Three-index conditions on a few orbitals: thiazyl fluoride (FSN), (12e, 9o)

The model geometry is Cs, with these bond lengths in Å: N–S 1.45; S–F 1.67. Angle: F–S–N 116°. H is the Coulomb Hamiltonian of 12 electrons in the 9 natural orbitals of a ¹A′ CASSCF/cc-pVTZ solution, with 10 inner orbitals (9 a′, 1 a″) kept full. This finite model is defined by its integrals in double precision, and its lower bounds say nothing about the continuum.

Orbitals (Cs labels; main atomic weights):
1 (a″): F 2pπ
2 (a′): σ(S–F); F 2p 60%, S 3p 26%
3 (a′): mixed; N 2s 63%, S 3p 18%
4 (a′): σ(N–S); N 2p 62%, S 3p 33%
5 (a′): in-plane π(N–S); N 2p 70%, S 3p 13%
6 (a″): π(N–S); S 3p 53%, N 2p 42%
7 (a″): π*(N–S); N 2p 57%, S 3p 40%
8 (a′): in-plane π*(N–S); S 3p 47%, N 2p 27%
9 (a′): σ*(N–S); S 3p 39%, N 2p 27%

The determinant Φ with occupations |222222000⟩ lies at −551.3970 hartree. E is H's lowest singlet eigenvalue, in millihartree (mEh) from there, and −E will be called the correlation energy. On which orbitals must T1 and T2′ be imposed to mend the DQG lower bound?

Energy bounds are rounded outwards (lower ones down, upper ones up). The gaps and percentages that follow come from the printed numbers.

⟨H⟩ is linear in the one- and two-electron density matrices (the moments), so its minimum under conditions that every state obeys is a lower bound, here certified in interval arithmetic. The minimizing moments are called the optimum. With annihilators a, occupations n = a†a and their total N, ⟨B†B⟩ ≥ 0 for any linear combination B of monomials aa (D), a†a† (Q) or a†a (G). For aaa (T1) or a†aa (T2), the three-electron terms cancel in ⟨B†B + BB†⟩ ≥ 0. T2′ is ⟨B†B + CC†⟩ ≥ 0, where C is of type a†aa and B adds single annihilators to it. The moments are spin-invariant, and obey the sum rules ⟨X(N − 12)⟩ = ⟨XS_z⟩ = 0 for X = 1 or a†a.

Full CI (1,292 ¹A′ functions) gives a state Ψ with the leading weights |222222000⟩ 0.919, |222220200⟩ 0.019, |222211110⟩ 0.018, |222202020⟩ 0.011, |222121101⟩ 0.0086, |222112011⟩ 0.0072 and occupations 1.998, 1.995, 1.991, 1.973, 1.945, 1.928, 0.082, 0.060, 0.028. Ψ proves E ≤ −129.881 and is numerically exact, so a lower bound's gap to that is its own slack. DQG gives E ≥ −139.08 in 0.6 s, a gap of 9.199 mEh, or 7.1% of the correlation energy.

Restricted to k orbitals, T1 and T2′ are matrices with one row for each operator, or k(2k² − k + 1) spin-adapted rows. The DQG optimum, with (uncertified) occupations 1.998, 1.992, 1.988, 1.969, 1.937, 1.918, 0.099, 0.067, 0.033, violates them by over 10⁻⁵ on 2 of the 36 pairs, 32 of the 84 triples and 98 of the 126 quadruples of orbitals. An eigenvalue is the least value of a condition's mean square over B with coefficients of norm 1. Each line below adds the conditions on one of the most violated sets to DQG, or on all sets of a size at once, as separate matrices.
orbitals | rows | lowest eigenvalue | E ≥ | DQG gap closed
{6,8} | 14 | −0.0017 | −139.07 | 0.1%
{2,9} | 14 | −0.00051 | −139.08 | 0%
{4,6,8} | 48 | −0.0025 | −139.06 | 0.2%
{6,7,8} | 48 | −0.0023 | −139.07 | 0.1%
{6,8,9} | 48 | −0.0022 | −139.07 | 0.1%
{5,6,7,8} | 116 | −0.0044 | −138.97 | 1.2%
{4,6,7,9} | 116 | −0.0034 | −138.95 | 1.4%
{4,6,7,8} | 116 | −0.0031 | −139.04 | 0.4%
{3,4,6,8} | 116 | −0.0030 | −138.98 | 1.1%
all pairs | 504 | – | −139.07 | 0.1%
all triples | 4032 | – | −138.74 | 3.7%

Now grow the best of those quadruples, 4 [σ(N–S)], 6 [π(N–S)], 7 [π*(N–S)] and 9 [σ*(N–S)], by adding each time the orbital that exposes the lowest eigenvalue. The DQG optimum violates T1 on the set. Take B₁ = a₇↓a₆↑a₄↑ and B₂ = a₉↑a₄↓a₄↑ (braces are anticommutators).
rounded mean of | Ψ | DQG
{B₁†, B₁} = n₄↑n₆↑n₇↓ + (1−n₄↑)(1−n₆↑)(1−n₇↓) = 1 − n₄↑ − n₆↑ − n₇↓ + n₄↑n₆↑ + n₄↑n₇↓ + n₆↑n₇↓ | 0.0165 | 0.0171
{B₂†, B₂} = n₄↑n₄↓n₉↑ + (1−n₄↑)(1−n₄↓)(1−n₉↑) | 0.0013 | 0.0001
{B₁†, B₂} = [n₄↑ + (1−n₄↑)]a†₆↑a†₇↓a₉↑a₄↓ = a†₆↑a†₇↓a₉↑a₄↓ | −0.0010 | −0.0028
In the last column the cross term's size exceeds the Cauchy–Schwarz limit √(0.0171×0.0001) = 0.0013. For B = B₁ + 5B₂, ⟨B†B + BB†⟩ = 0.0171 + 25×0.0001 − 10×0.0028 = −0.0084, against 0.0390 in Ψ.
The DQG optimum violates T2′ on the set. Take B₁ = a†₄↓a₆↑a₄↑ and B₂ = a†₇↓a₉↑a₄↑.
rounded mean of | Ψ | DQG
{B₁†, B₁} = n₄↑(1−n₄↓)n₆↑ + (1−n₄↑)n₄↓(1−n₆↑) = n₄↓ − n₄↑n₄↓ + n₄↑n₆↑ − n₄↓n₆↑ | 0.0074 | 0.0087
{B₂†, B₂} = n₄↑(1−n₇↓)n₉↑ + (1−n₄↑)n₇↓(1−n₉↑) | 0.0014 | −0.0003
{B₁†, B₂} = [n₄↑ + (1−n₄↑)]a†₆↑a†₇↓a₉↑a₄↓ = a†₆↑a†₇↓a₉↑a₄↓ | −0.0010 | −0.0028
The last column's −0.0003 for B₂ is already impossible, and the cross term makes it worse. For B = B₁ + 2B₂, ⟨B†B + BB†⟩ = 0.0087 − 4×0.0003 − 4×0.0028 = −0.0037, against 0.0090 in Ψ. With 116 rows on {4,6,7,9} (0.6 s), E ≥ −138.95: 1.4% of the DQG gap is closed.

Adding orbital 1, 2, 3, 5 or 8 would expose an eigenvalue of −0.00030, −0.0018, −0.0032, −0.0018 or −0.0039, so 8 [in-plane π*(N–S)] is next. The previous optimum violates T1 on the enlarged set. Take B₁ = a₉↑a₈↓a₈↑, B₂ = a₇↓a₆↑a₄↑ and B₃ = a₉↑a₄↓a₄↑, with {B₁†, B₂} = 0.
rounded mean of | Ψ | optimum
{B₁†, B₁} = n₈↑n₈↓n₉↑ + (1−n₈↑)(1−n₈↓)(1−n₉↑) = 1 − n₈↑ − n₈↓ − n₉↑ + n₈↑n₈↓ + n₈↑n₉↑ + n₈↓n₉↑ | 0.94717 | 0.94797
{B₂†, B₂} = n₄↑n₆↑n₇↓ + (1−n₄↑)(1−n₆↑)(1−n₇↓) | 0.01652 | 0.01595
{B₃†, B₃} = n₄↑n₄↓n₉↑ + (1−n₄↑)(1−n₄↓)(1−n₉↑) | 0.00127 | 0.00057
{B₁†, B₃} = [n₉↑ + (1−n₉↑)]a†₈↑a†₈↓a₄↓a₄↑ = a†₈↑a†₈↓a₄↓a₄↑ | −0.01083 | −0.01916
{B₂†, B₃} = [n₄↑ + (1−n₄↑)]a†₆↑a†₇↓a₉↑a₄↓ = a†₆↑a†₇↓a₉↑a₄↓ | −0.00100 | −0.00202
For B = B₁ + 5B₂ + 39B₃, the last column gives ⟨B†B + BB†⟩ = 0.94797 + 25×0.01595 + 1521×0.00057 − 78×0.01916 − 390×0.00202 = −0.06859, against 2.05710 in Ψ.
The previous optimum violates T2′ on the enlarged set. Take B₁ = a†₉↓a₈↑a₄↑ and B₂ = a†₈↓a₉↑a₄↑.
rounded mean of | Ψ | optimum
{B₁†, B₁} = n₄↑n₈↑(1−n₉↓) + (1−n₄↑)(1−n₈↑)n₉↓ = n₉↓ + n₄↑n₈↑ − n₄↑n₉↓ − n₈↑n₉↓ | 0.0286 | 0.0291
{B₂†, B₂} = n₄↑(1−n₈↓)n₉↑ + (1−n₄↑)n₈↓(1−n₉↑) | 0.0014 | 0.0005
{B₁†, B₂} = −[n₄↑ + (1−n₄↑)]a†₈↑a†₈↓a₉↓a₉↑ = −a†₈↑a†₈↓a₉↓a₉↑ | −0.0029 | −0.0049
In the last column the cross term's size exceeds the Cauchy–Schwarz limit √(0.0291×0.0005) = 0.0038. For B = B₁ + 5B₂, ⟨B†B + BB†⟩ = 0.0291 + 25×0.0005 − 10×0.0049 = −0.0074, against 0.0346 in Ψ. With 230 rows on {4,6,7,8,9} (0.7 s), E ≥ −138.68: 4.3% of the DQG gap is closed.

Adding orbital 1, 2, 3 or 5 would expose an eigenvalue of −0.00036, −0.0012, −0.0038 or −0.0060, so 5 [in-plane π(N–S)] is next. The previous optimum violates T1 on the enlarged set. Take B₁ = a₇↓a₆↑a₄↑, B₂ = a₈↓a₅↑a₄↑ and B₃ = a₉↑a₄↓a₄↑.
rounded mean of | Ψ | optimum
{B₁†, B₁} = n₄↑n₆↑n₇↓ + (1−n₄↑)(1−n₆↑)(1−n₇↓) = 1 − n₄↑ − n₆↑ − n₇↓ + n₄↑n₆↑ + n₄↑n₇↓ + n₆↑n₇↓ | 0.016525 | 0.015815
{B₂†, B₂} = n₄↑n₅↑n₈↓ + (1−n₄↑)(1−n₅↑)(1−n₈↓) | 0.014582 | 0.012926
{B₃†, B₃} = n₄↑n₄↓n₉↑ + (1−n₄↑)(1−n₄↓)(1−n₉↑) | 0.001266 | 0.000831
{B₁†, B₂} = [n₄↑ + (1−n₄↑)]a†₆↑a†₇↓a₈↓a₅↑ = a†₆↑a†₇↓a₈↓a₅↑ | −0.002961 | −0.004444
{B₁†, B₃} = [n₄↑ + (1−n₄↑)]a†₆↑a†₇↓a₉↑a₄↓ = a†₆↑a†₇↓a₉↑a₄↓ | −0.001002 | −0.001800
{B₂†, B₃} = [n₄↑ + (1−n₄↑)]a†₅↑a†₈↓a₉↑a₄↓ = a†₅↑a†₈↓a₉↑a₄↓ | −0.000972 | −0.002301
For B = 2B₁ + 3B₂ + 11B₃, the last column gives ⟨B†B + BB†⟩ = 4×0.015815 + 9×0.012926 + 121×0.000831 − 12×0.004444 − 44×0.001800 − 66×0.002301 = −0.004249, against 0.206752 in Ψ.
The previous optimum violates T2′ on the enlarged set. Take B₁ = a†₈↓a₈↑a₇↑ and B₂ = a†₆↓a₈↑a₅↑.
rounded mean of | Ψ | optimum
{B₁†, B₁} = n₇↑n₈↑(1−n₈↓) + (1−n₇↑)(1−n₈↑)n₈↓ = n₈↓ + n₇↑n₈↑ − n₇↑n₈↓ − n₈↑n₈↓ | 0.00972 | 0.00843
{B₂†, B₂} = n₅↑(1−n₆↓)n₈↑ + (1−n₅↑)n₆↓(1−n₈↑) | 0.00181 | 0.00123
{B₁†, B₂} = [n₈↑ + (1−n₈↑)]a†₆↓a†₇↑a₈↓a₅↑ = a†₆↓a†₇↑a₈↓a₅↑ | 0.00175 | 0.00352
In the last column the cross term's size exceeds the Cauchy–Schwarz limit √(0.00843×0.00123) = 0.00322. For B = B₁ − 2B₂, ⟨B†B + BB†⟩ = 0.00843 + 4×0.00123 − 4×0.00352 = −0.00073, against 0.00996 in Ψ. With 402 rows on {4,5,6,7,8,9} (1 s), E ≥ −137.67: 15% of the DQG gap is closed.

Adding orbital 1, 2 or 3 would expose an eigenvalue of −0.0011, −0.0030 or −0.0054, so 3 [mixed] is next. With 644 rows on {3,4,5,6,7,8,9} (1.9 s), E ≥ −135.29: 41% of the DQG gap is closed.

Adding orbital 1 or 2 would expose an eigenvalue of −0.0013 or −0.0042, so 2 [σ(S–F)] is next. With 968 rows on {2,3,4,5,6,7,8,9} (5.9 s), E ≥ −131.91: 78% of the DQG gap is closed.

Orbital 1 [F 2pπ] comes last. With 1,386 rows on {1,2,3,4,5,6,7,8,9} (12 s), E ≥ −130.664: 91% of the DQG gap is closed, and 0.783 mEh (0.60% of the correlation energy) is left.

Leaving one orbital out loses part of the full gain, from DQG to T1 and T2′ on all orbitals:
orbital | occupation in Ψ | E ≥ | share of the full gain lost
1 [F 2pπ] | 1.998 | −131.91 | 15%
2 [σ(S–F)] | 1.995 | −134.37 | 44%
3 [mixed] | 1.991 | −135.47 | 57%
4 [σ(N–S)] | 1.973 | −136.30 | 67%
5 [in-plane π(N–S)] | 1.945 | −136.55 | 70%
6 [π(N–S)] | 1.928 | −135.59 | 59%
7 [π*(N–S)] | 0.082 | −135.74 | 60%
8 [in-plane π*(N–S)] | 0.060 | −136.37 | 68%
9 [σ*(N–S)] | 0.028 | −136.56 | 70%

So 8 of the 9 orbitals, with 70% of the rows, bring 85% of what all 9 gain.